A two-electron GaN quantum dot in a magnetic field

Two electrons move in a continuous plane with ħω₀ = 0.5 meV of parabolic confinement and a perpendicular field of 2 T. GaN is modelled by one band with m* = 0.2, dielectric constant 9.5 and |g*| = 2, taking 1 hartree = 27211.4 meV and μ_B = 0.057884 meV/T as exact. Is the ground state a singlet or a triplet?

Bounds on ε, on energies and on the fields at which levels change order are rounded outwards (lower ones down, upper ones up). Percentages come from the printed bounds.

In meV, ½ħω_c = 0.057884 × 2/0.2 = 0.578840, ħω = √(0.5² + 0.578840²) = 0.764889, and the effective hartree is 27211.4 × 0.2/9.5² = 60.3023. So the relative motion is p² + r²/4 + λ/r with λ = √(60.3023/0.764889) = 8.87908. If λ/r raises its lowest level of angular momentum m by ε, the energy is 0.764889(2 + m + ε) − 0.578840m, less 2 × 0.057884 × 2 = 0.23154 for the triplets of odd m. Only m ≥ 0 can win.

In the free state, Bazley gives ε ≥ min(λ/⟨r⟩, 2), and first order ε ≤ λ⟨r⟩/(2m + 1). The tangent 1/r ≥ 3/2a − r²/2a³ leaves an oscillator.
m | ⟨r⟩ | Bazley | a | tangent | first order
0 | √(π/2) | 2.000 | 2.7 | 4.9328 + 1(√0.0978 − 1), so 4.245 | 11.129
1 | (3/2)√(π/2) | 2.000 | 2.9 | 4.5926 + 2(√0.2719 − 1), so 3.635 | 5.565
2 | (15/8)√(π/2) | 2.000 | 3.1 | 4.2963 + 3(√0.4039 − 1), so 3.202 | 4.174
3 | (35/16)√(π/2) | 2.000 | 3.3 | 4.0359 + 4(√0.5059 − 1), so 2.880 | 3.478
4 | (315/128)√(π/2) | 2.000 | 3.6 | 3.6996 + 5(√0.6194 − 1), so 2.634 | 3.043
5 | (693/256)√(π/2) | 2.000 | 3.8 | 3.5049 + 6(√0.6764 − 1), so 2.439 | 2.739
6 | (3003/1024)√(π/2) | 2.000 | 4 | 3.3297 + 7(√0.7225 − 1), so 2.279 | 2.511

Now let f be that state times n powers of r. Rayleigh–Ritz gives upper bounds, and the inner projection λ/r ≥ λ|g⟩⟨g|r|g⟩⁻¹⟨g|, on the functions g = (free Hamiltonian − energy)f, gives lower ones.
m | at λ = 0 | simple bounds | n = 8
0 | 1.530 | [4.776, 10.043] | [5.32485, 5.32486]
1 | 1.484 | [4.264, 5.741] | [4.63459, 4.63460]
2 | 1.902 | [4.351, 5.095] | [4.60630, 4.60631]
3 | 1.856 | [4.059, 4.517] | [4.24559, 4.24560]
4 | 2.274 | [4.288, 4.602] | [4.43038, 4.43039]
5 | 2.228 | [4.094, 4.324] | [4.20578, 4.20579]
6 | 2.646 | [4.389, 4.567] | [4.48082, 4.48083]
The tangent at a = 4.3 puts m = 7 above 4.243 even with the Zeeman term, and rises by about 0.095 for each further m. So the ground state is the m = 5 triplet, with the m = 4 singlet 0.22459 to 0.22461 meV higher. Of the listed m, the simple bounds would leave m = 1, 3, 4 and 5 open.

The first five m have these energies at other fields, where a higher m may lie lower.
B (T) | ħω | λ | m = 0 | m = 1 | m = 2 | m = 3 | m = 4
0 | √(0.25 + 0²) = 0.5000 | 10.98 | [3.870, 3.871] | [3.937, 3.938] | [4.122, 4.123] | [4.391, 4.392] | [4.716, 4.717]
0.5 | √(0.25 + 0.1447²) = 0.5205 | 10.76 | [3.988, 3.989] | [3.856, 3.857] | [3.965, 3.966] | [4.044, 4.045] | [4.298, 4.299]
1 | √(0.25 + 0.2894²) = 0.5777 | 10.22 | [4.311, 4.312] | [3.988, 3.989] | [4.037, 4.038] | [3.953, 3.954] | [4.163, 4.164]
3 | √(0.25 + 0.8683²) = 1.002 | 7.758 | [6.533, 6.534] | [5.491, 5.492] | [5.419, 5.420] | [4.824, 4.825] | [5.028, 5.029]
4 | √(0.25 + 1.158²) = 1.261 | 6.915 | [7.788, 7.789] | [6.402, 6.403] | [6.308, 6.309] | [5.501, 5.502] | [5.747, 5.748]
6 | √(0.25 + 1.7365²) = 1.8071 | 5.777 | [10.274, 10.275] | [8.225, 8.226] | [8.121, 8.122] | [6.929, 6.930] | [7.294, 7.295]

These selected pairs of levels provably change order:
m | n | between (T) | width/upper end | time
0 and 1 | 2 | not resolved | – | –
0 and 1 | 3 | not resolved | – | –
0 and 1 | 4 | 0.145 and 0.174 | 17% | 0.34 s
0 and 1 | 6 | 0.16819 and 0.16820 | 0.0059% | 0.19 s
1 and 3 | 8 | 0.91401 and 0.91402 | 0.0011% | 0.26 s
1 and 2 | 8 | 1.56544 and 1.56545 | 0.00064% | 0.26 s